The Hartree–Fock weight in p-xylylene, from energy moments

p-Xylylene, C₈H₈, is the planar ring C(CH₂)–CH–CH–C(CH₂)–CH–CH, numbered 1 to 6 in that order, with C7 on C1 and C8 on C4. The ring atoms lie on a circle in the yz plane, with z pointing from its centre to C1 and numbers increasing from +z towards +y, and outside bonds are radial (120° angles within substituents). Its bonds, and their symmetric copies, are C1–C2 = 1.46, C2–C3 = 1.36, C1–C7 = 1.36 and C–H = 1.09 Å. Ĥ is the Coulomb Hamiltonian of 8 π electrons (48 more are frozen) in 8 orbitals: π₁² π₂² π₃² π₄² of Hartree–Fock (RHF) in cc-pVDZ, and the 4 virtual π combinations closest to the STO-3G space. Its rounded integrals define a finite-basis problem, not the continuum one. Energies are in mEh, with totals counted from E(RHF) = −307.572 Eh. The Fock levels are π₁ −508 (17% each on C1 and C4), π₂ −406 (25% each on C1 and C4), π₃ −363, π₄ −267 (27% each on C7 and C8), π₅ 145 (25% each on C7 and C8), π₆ 267, π₇ 329 (27% each on C1 and C4) and π₈ 476 (18% each on C1 and C4). Percentages are uncertified weights of orbitals on atoms and, below, of vectors in excitations i → a of the RHF determinant (only the largest are listed).

ψ is the lowest of 480 ¹Ag states (in D₂h), with energy E₀. Bound w = |⟨Φ|ψ⟩|², for the RHF determinant Φ, from its Lanczos coefficients a_k (diagonal) and b_k, which encode its energy moments, and a sharp floor under the second level. Bounds are rounded outwards. Widths are taken from the printed bounds; other table entries, intermediate steps and diagnostics use unrounded values.

As exceptions, (V/D)², the share of the variance and the share of the slack come from the printed numbers.

The second ¹Ag level (30% π₄² → π₅²), rounded down, is β = 153. A verified Cholesky factorization of Ĥ − β plus a rank-one term proves that only ψ lies below it (this step needs the whole matrix, and is not timed below). So w is Φ's whole weight below 153. These are the heaviest excitations in ψ, each with the norm V and mean energy D of its part of ĤΦ, and the first-order weight (V/D)² (all uncertified):
excitation | coupling V | energy D | (V/D)² | weight in ψ
π₄² → π₅² | 71 | 463 | 0.024 | 0.027
π₂ π₄ → π₅ π₇ | 85 | 856 | 0.0099 | 0.022
π₃ π₄ → π₅ π₆ | 61 | 724 | 0.0071 | 0.013
π₃² → π₆² | 78 | 770 | 0.010 | 0.010
π₁ π₃ → π₅ π₆ | 72 | 941 | 0.0059 | 0.0068

Their V² make up 37% of the variance, b₁² = 269.92². With a₁ = 0, Cantelli's inequality gives w ≥ 153²/(153² + 269.92²) ≈ 0.243. Next, a₂ = 765.18, so the Ritz values are 382.59 ∓ √(382.59² + 269.92²) = −85.63 and 850.81. As E₀ is below the first, averaging (Ĥ − 850.81)² in Φ gives w ≤ (269.92² + 850.81²)/936.44² ≈ 0.909 (Gauss). For the other side, the pivots of the Lanczos matrix minus β start from d₁ = −153, with d₂ = 765.18 − 153 + 269.92²/153 = 1088.4. Closing the chain with a* = β + b₂²/d₂ = 153 + 415.36²/1088.4 = 311.5 makes β an eigenvalue, with the levels −139.5, 153 and 1063.2 (Gauss–Radau) and the lowest eigenvector (1, −0.5169, 0.4760). No spectrum with these moments has less weight below β (Chebyshev–Markov–Stieltjes), so w ≥ 1/(1 + 0.5169² + 0.4760²) ≈ 0.669.

Repeating this for 9 steps (0.8 ms to find a_k and b_k), the lowest levels also enclose E₀ (Lehmann, Ritz). The last column uses the uncertified w = 0.8564:
k | a_k | b_k | d_k | a* | E₀ ≥ | E₀ ≤ | w ≥ | w ≤ | width/(1 − w)
1 | 0 | 270 | −153 | −323 | −476.2 | 0 | 0.243 | 1 | 5.3
2 | 765 | 415 | 1088 | 312 | −139.6 | −85.6 | 0.669 | 0.909 | 1.7
3 | 1318 | 596 | 1007 | 505 | −108.7 | −98.2 | 0.808 | 0.875 | 0.47
4 | 1601 | 778 | 1095 | 705 | −103.5 | −100.7 | 0.842 | 0.864 | 0.15
5 | 1840 | 902 | 1135 | 870 | −102.26 | −101.40 | 0.8520 | 0.8600 | 0.056
6 | 1975 | 942 | 1105 | 956 | −101.94 | −101.64 | 0.8550 | 0.8582 | 0.022
7 | 1836 | 889 | 881 | 1051 | −101.85 | −101.74 | 0.8559 | 0.8573 | 0.0097
8 | 2001 | 995 | 950 | 1195 | −101.824 | −101.784 | 0.85627 | 0.85683 | 0.0039
9 | 1992 | 968 | 796 | 1330 | −101.817 | −101.802 | 0.85636 | 0.85660 | 0.0017

At k = 3, 72% of the slack is in the lower bound, whose spectrum puts 0.10 at 153. The true second level has 0.0064, and the heaviest excited levels have 0.019 at 379 (13% π₃ π₄ → π₅ π₆), 0.019 at 434 (18% π₄² → π₅²) and 0.034 at 584 (16% π₃² → π₆²), uncertified. Lowering β to 26 or −51 would leave w ≥ 0.684 or 0.311. Knowing E₀ = −101.81 would give Eckart's w ≥ 153/254.81 ≈ 0.600, and Gordon's w ≤ 1/(1 + (101.81/269.92)²) ≈ 0.876, and then [0.822, 0.862] at k = 2, [0.8501, 0.8581] at k = 3 and [0.8548, 0.8571] at k = 4.